Bosons with three-body repulsion on the cross-linked ladder at filling 2

Each site of the infinite cross-linked ladder (two legs, with both diagonals in every square) holds any number of bosons, n = b†b. A site has 2 leg bonds, 1 rung bond and 2 diagonal bonds.
H = −Σ_leg K_ij − ½ Σ_rung K_ij − ½ Σ_diagonal K_ij + Σ u_i, with K_ij = b_i†b_j + h.c. and u = 4n(n − 1)(n − 2).
Bound e, the lowest energy per site at mean density ⟨n⟩ = 2.

Bounds and percentage ranges are rounded outwards (lower ends down, upper ends up). Gaps and other percentages come from the printed numbers.

Anderson's bound writes H as a sum of overlapping cluster Hamiltonians h, each at least its lowest level. A chemical potential handles the density: replacing u by v = u − 3.1n shifts e by −6.2. Each h conserves N = Σ n, so small N can be diagonalized (levels at or near the minimum are rounded down, to certified floors). For the tail of large N, h is bounded by a sum of one-site floors, since ±K_ij ≤ n_i + n_j.
A leg bond has h = −K₁₂ + (2/7)(v₁ + v₂). On |2, 2⟩, |3, 1⟩, |4, 0⟩ (symmetrized) it is [−124/35, −2√3, 0; −2√3, 116/35, −2; 0, −2, 836/35]. For N = 0…4 the lowest levels are 0, −1.886, −3.771, −4.984, −5.009. For whole n the floor is (8/7)n³ − (24/7)n² + 0.4n ≥ 5n − 13.8 on each end, so h ≥ 5N − 27.6, which is at least −2.6 from N = 5 on.
A rung bond has 1/2 times the h of a leg bond.
A diagonal bond has 1/2 times the h of a leg bond.
So e ≥ 6.2 − 5.009 + 1/2 × (−2.5045) − 2.5045 ≥ −2.566.

For the star of bonds around a site, let h be 0.66u − 7.09n at the centre, plus the mean of 0.22u − 1.89n − K over its 2 leg neighbours, plus 0.04u − 0.25n − 0.25K for its rung neighbour, plus the mean of 0.08u − 0.5n − 0.5K over its 2 diagonal neighbours. For N = 0…17 the lowest levels are 0, −7.197, −14.394, −15.662, −16.882, −17.969, −18.813, −19.277, −19.697, −20.066, −20.376, −20.601, −20.6832, −20.319, −19.703, −18.839, −17.547, −15.718. For whole n the floor is 2.64n³ − 7.92n² − 3.56n ≥ 2.4n − 22.48 on the centre, 0.44n³ − 1.32n² − 0.565n ≥ 2.4n − 8.895 on each of 2 tips, 0.16n³ − 0.48n² − 0.18n ≥ 2.4n − 7.76 on one tip and 0.16n³ − 0.48n² − 0.18n ≥ 2.4n − 7.76 on each of 2 tips, so h ≥ 2.4N − 63.55, which is at least −20.35 from N = 18 on. The stars add up to H with u replaced by u − 9.73n, so e ≥ 19.46 − 20.6832 ≥ −1.224.

Trial states bound e from above. The best Gutzwiller product of one-site states that was found has probabilities P(0), P(1), … ≈ 0.001, 0.086, 0.824, 0.088, 0.001, <0.001, … with |⟨b⟩| = 0.87. From its unrounded amplitudes, on-site energy 2.165 and hopping −2.639 give e ≤ −0.474. Products of clusters of 2 sites, holding 1/2 of the leg bonds, give −0.576. A pair gas starts from n = 2 everywhere, with energy 0. Exciting a bond to (|3, 1⟩ + |1, 3⟩)/√2 costs Δ = 24, with matrix element τ = 2√3, √3 and √3 on leg, rung and diagonal bonds. Let ψ be the square root of a distribution that excites disjoint bonds with weight y² each, y = 0.13, 0.066 and 0.066. As ψ ≥ 0 and no off-diagonal element of H is positive, other hops can be dropped, and a bond that is excited with probability w adds at most w(Δ − 2τ/y). The monomer–dimer recursion gives w ≥ 0.01571, 0.004000 and 0.004001. With 1, 1/2 and 1 bonds per site that adds at most −0.631, so e ≤ −0.631. Matrix-product states of bond dimension 2, 4, 8 and 12 give −0.706, −0.872, −0.973 and −0.982.

In the table, a cluster's bonds first have equal weights within a class, each with its share of its ends. Then each u, n and bond gets its own weight. The chemical potential is optimized for every entry. Sectors up to the listed N are certified one by one, on symmetric states, which hold the lowest level by Perron–Frobenius. A star's rim is the bonds among its tips. A 4-clique is four mutually bonded sites, and also counts as two triangles on one bond. Gaps from the reweighted bounds to −0.982 are relative to T = 2.44, the size of the hopping energy in the matrix-product state.
clusters | sites | N ≤ | states in the largest sector | e ≥ (equal) | e ≥ (reweighted) | gap | seconds
bonds | 2, 2, 2 | 24 | 13 | −2.566 | −2.566 | 65% | 0.3
triangles | 3 | 9 | 55 | −1.917 | −1.860 | 36% | 0.2
4-cliques | 4 | 12 | 119 | −1.615 | −1.615 | 26% | 0.09
two triangles on one bond | 4, 4, 4 | 12 | 252 | −1.608 | −1.568 | 24% | 1
stars | 6 | 17 | 8316 | −1.308 | −1.223 | 9.9% | 6
stars with their rims | 6 | 17 | 6666 | −1.281 | −1.221 | 9.8% | 3

Once averaged over the lattice's symmetries, a state has the same ⟨n⟩, ⟨u⟩ and ⟨K⟩ throughout each class, and reweighting exploits that. The optimum of the equally weighted stars with their rims has these uncertified averages:
part | averages | its best share of the class's u or K
α: 2 sites of degree 5 | ⟨n⟩ = 2.00, ⟨u⟩ = 1.90 | 0.71
β: 4 sites of degree 3 | ⟨n⟩ = 2.00, ⟨u⟩ = 1.51 | 0.29
4 leg bonds α–β | ⟨K⟩ = 1.81 | 1.00
1 rung bond α–α | ⟨K⟩ = 1.53 | 1.00
4 diagonal bonds α–β | ⟨K⟩ = 1.55 | 1.00
2 rung bonds β–β | ⟨K⟩ = 1.57 | <0.01
After reweighting, ⟨u⟩ = 1.76 on sites, ⟨K⟩ = 1.80 on leg bonds, ⟨K⟩ = 1.55 to 1.63 on rung bonds and ⟨K⟩ = 1.58 on diagonal bonds. Leaving the weights of n, of u or of the bonds unoptimized gives −1.260, −1.280 or −1.261. With all weights free, also making equivalent sites agree on every P(n) up to n = 5 gives −1.220. At the reweighted optimum (−1.221) the 6-site cluster has N = 12, and P(n) ≈ 0.001, 0.071, 0.856, 0.072, <0.001, … on a site of degree 5, against 0.001, 0.059, 0.881, 0.059, <0.001, … in the matrix-product state. Thus −1.220 ≤ e ≤ −0.982, and the Gutzwiller bound is too high by 20% to 31% of T.

With the hopping scaled by s, using reweighted stars with their rims:
s | e ≥ | Gutzwiller e ≤ | its largest |⟨b⟩|
1/4 | −0.050 | 0.000 | 0
1/2 | −0.229 | 0.000 | 0
3/4 | −0.602 | −0.021 | 0.46
5/4 | −2.077 | −1.264 | 1.01
3/2 | −3.111 | −2.239 | 1.09
2 | −5.505 | −4.503 | 1.17
As e is concave in s, the true hopping energy at s = 1 is at least (−3.111 + 0.982)/0.5 = −4.258 and at most (−0.982 + 0.602)/0.25 = −1.52.